Cutting dibenzo[g,p]chrysene into fragments: lower bounds in the Hubbard model

The molecule is C₂₆H₁₆, with the SMILES c1ccc2c(c1)c1ccccc1c1c3ccccc3c3ccccc3c21. Its 26 carbons, numbered in that order, have one π orbital each, and the 31 bonds are 1–2–3–4–5–6, 7–8–…–26, 1–6, 4–26, 5–7, 7–12, 13–26, 14–19 and 20–25. The Hamiltonian is H = −t Σ hᵢⱼ + U Σ nᵢ↑nᵢ↓, where hᵢⱼ = Σσ (c†ᵢσ cⱼσ + h.c.) hops along a bond. Here t = 1 and U = 4, so energies are in units of t.

We bound E₀, the lowest energy of this finite lattice model with 26 π electrons, using interacting pieces of at most six atoms.

Bounds are rounded outwards (lower ones down, upper ones up, after a tiny safety margin that can shift even round values), unless marked “about”. Gaps and percentages come from the printed numbers.

From above, the best determinant found, which breaks spin symmetry with |n↑ − n↓| up to 0.77, gives −14.268 and a matrix-product state of bond dimension 300 gives E₀ ≤ −17.427, with a hopping energy of −29.9. For a lower bound, put xᵢ = nᵢ − 1 and qᵢ = xᵢ²/2. Since Σxᵢ = 0, the on-site terms equal 4Σqᵢ. If H is cut into pieces, E₀ is at least the sum of their lowest eigenvalues, each taken over all electron numbers N and spins S (Anderson's bound).

Start with the bonds. Each term is shared equally among those of the 31 pieces that contain it. Like pieces share a row.

piece | how many | N, S | energy ≥
−h₁₂ + 2(q₁ + q₂) | 12 | 2, 0 | −1.2361
−h₃₄ + 2q₃ + (4/3)q₄ | 8 | 2, 0 | −1.3334
−h₄₅ + (4/3)(q₄ + q₅) | 11 | 2, 0 | −1.4416

So E₀ ≥ −12×1.2361 − 8×1.3334 − 11×1.4416 = −41.3580. The pieces' ground states disagree: ⟨q₄⟩ is 0.154 in {3, 4} but 0.171 in {4, 26} (the symmetry-averaged trial state has 0.135). Moving a little of a term to the piece where it contributes the higher energy raises the sum.

The next table tunes the shares, then adds a free-electron piece that spans the whole graph (its minimum is −Σ|one-electron levels|), and then lets overlapping pieces trade terms Sᵢ·Sⱼ, xᵢxⱼ and longer hops that cancel in the sum.

pieces | how many | atoms in each | equal | tuned | free piece | trades | gap/hopping energy | seconds
bonds | 31 | 2 | −41.36 | −41.24 | −30.80 | −30.80 | 45% | 1.6
stars (an atom and its neighbours) | 26 | 3–4 | −24.43 | −21.36 | −21.36 | −21.32 | 13% | 3.0
connected triples | 46 | 3 | −27.11 | −24.84 | −23.99 | −23.96 | 22% | 5.5
hexagons | 6 | 6 | −22.88 | −22.72 | −21.91 | −21.82 | 15% | 4.9
connected sets of four | 82 | 4 | −27.03 | −20.82 | −20.82 | −20.14 | 9.1% | 27
bonds with all their neighbours | 31 | 4–6 | −23.96 | −20.36 | −20.36 | −19.53 | 7.0% | 46

For the bonds with all their neighbours, the three steps remove 55%, 0% and 13% of the equal shares' gap. The stars end above the hexagons, although the latter have up to six atoms. Without the free piece, the tuned bonds do worse than simply dropping U, which gives about −36.80.

Here is a whole certificate on the bonds with all their neighbours, with the shares from the column “tuned” rounded. Copies are images under the symmetries of H. A piece's slack is its mean in the symmetry-averaged trial state less its bound.

piece | copies | N, S | energy ≥ | slack
−0.5h₁₂ − 0.8h₂₃ − 0.25h₃₄ + 0.65q₁ + 3.1q₂ + 2.4q₃ − 0.2q₄ | 4 | 4, 0 | −1.087 | 0.122
0.05(q₁ + q₂) | 4 | 2, 0 or 2, 1 | −0.001 | 0.012
−0.5h₁₂ − 0.8h₁₆ − 0.2h₅₆ + 3.05q₁ + 0.65q₂ − 0.2q₅ + 2.25q₆ | 4 | 3, 1/2 or 5, 1/2 | −1.070 | 0.131
−0.2(h₁₆ + h₄₅ + h₅₇) − 0.45h₅₆ + 0.25q₁ + 0.05(q₄ + q₇) + 1.55q₅ + 1.5q₆ | 4 | 5, 1/2 | −0.681 | 0.104
−0.2h₂₃ − 0.35h₃₄ − 0.15(h₄₅ + h₄,₂₆) + 0.2q₂ + 1.25q₃ + 1.35q₄ + 0.05(q₅ + q₂₆) | 4 | 5, 1/2 | −0.541 | 0.085
−0.15(h₃₄ + h₄,₂₆ + h₅₆ + h₅₇) − 0.3h₄₅ + 0.1(q₃ + q₆) + 1.2q₄ + 1.15q₅ | 4 | 6, 0 | −0.559 | 0.097
−0.25h₃₄ − 0.2(h₄₅ + h₁₃,₂₆) − 0.45h₄,₂₆ − 0.15h₂₅,₂₆ + 0.25q₃ + 1.55q₄ + 0.05q₁₃ + 1.45q₂₆ | 4 | 6, 0 | −0.814 | 0.150
−0.15(h₄₅ + h₇,₁₂) − 0.2(h₅₆ + h₇₈) − 0.3h₅₇ + 1.4(q₅ + q₇) + 0.15(q₆ + q₈) | 2 | 6, 0 | −0.594 | 0.109
−0.1(h₄,₂₆ + h₁₂,₁₃ + h₁₃,₁₄ + h₂₅,₂₆) − 0.2h₁₃,₂₆ + 0.05(q₄ + q₁₂ + q₁₄ + q₂₅) + 0.9(q₁₃ + q₂₆) | 1 | 6, 0 | −0.334 | 0.082

So E₀ ≥ −4×1.087 − 4×0.001 − 4×1.070 − 4×0.681 − 4×0.541 − 4×0.559 − 4×0.814 − 2×0.594 − 0.334 = −20.534. The slacks of all copies add up to 3.104, which is this certificate's gap up to rounding, and 19% of that lies in the piece on {3, 4, 5, 13, 25, 26} and its images. The best entry in the table of all the cuts gives −19.53 ≤ E₀ ≤ −17.427.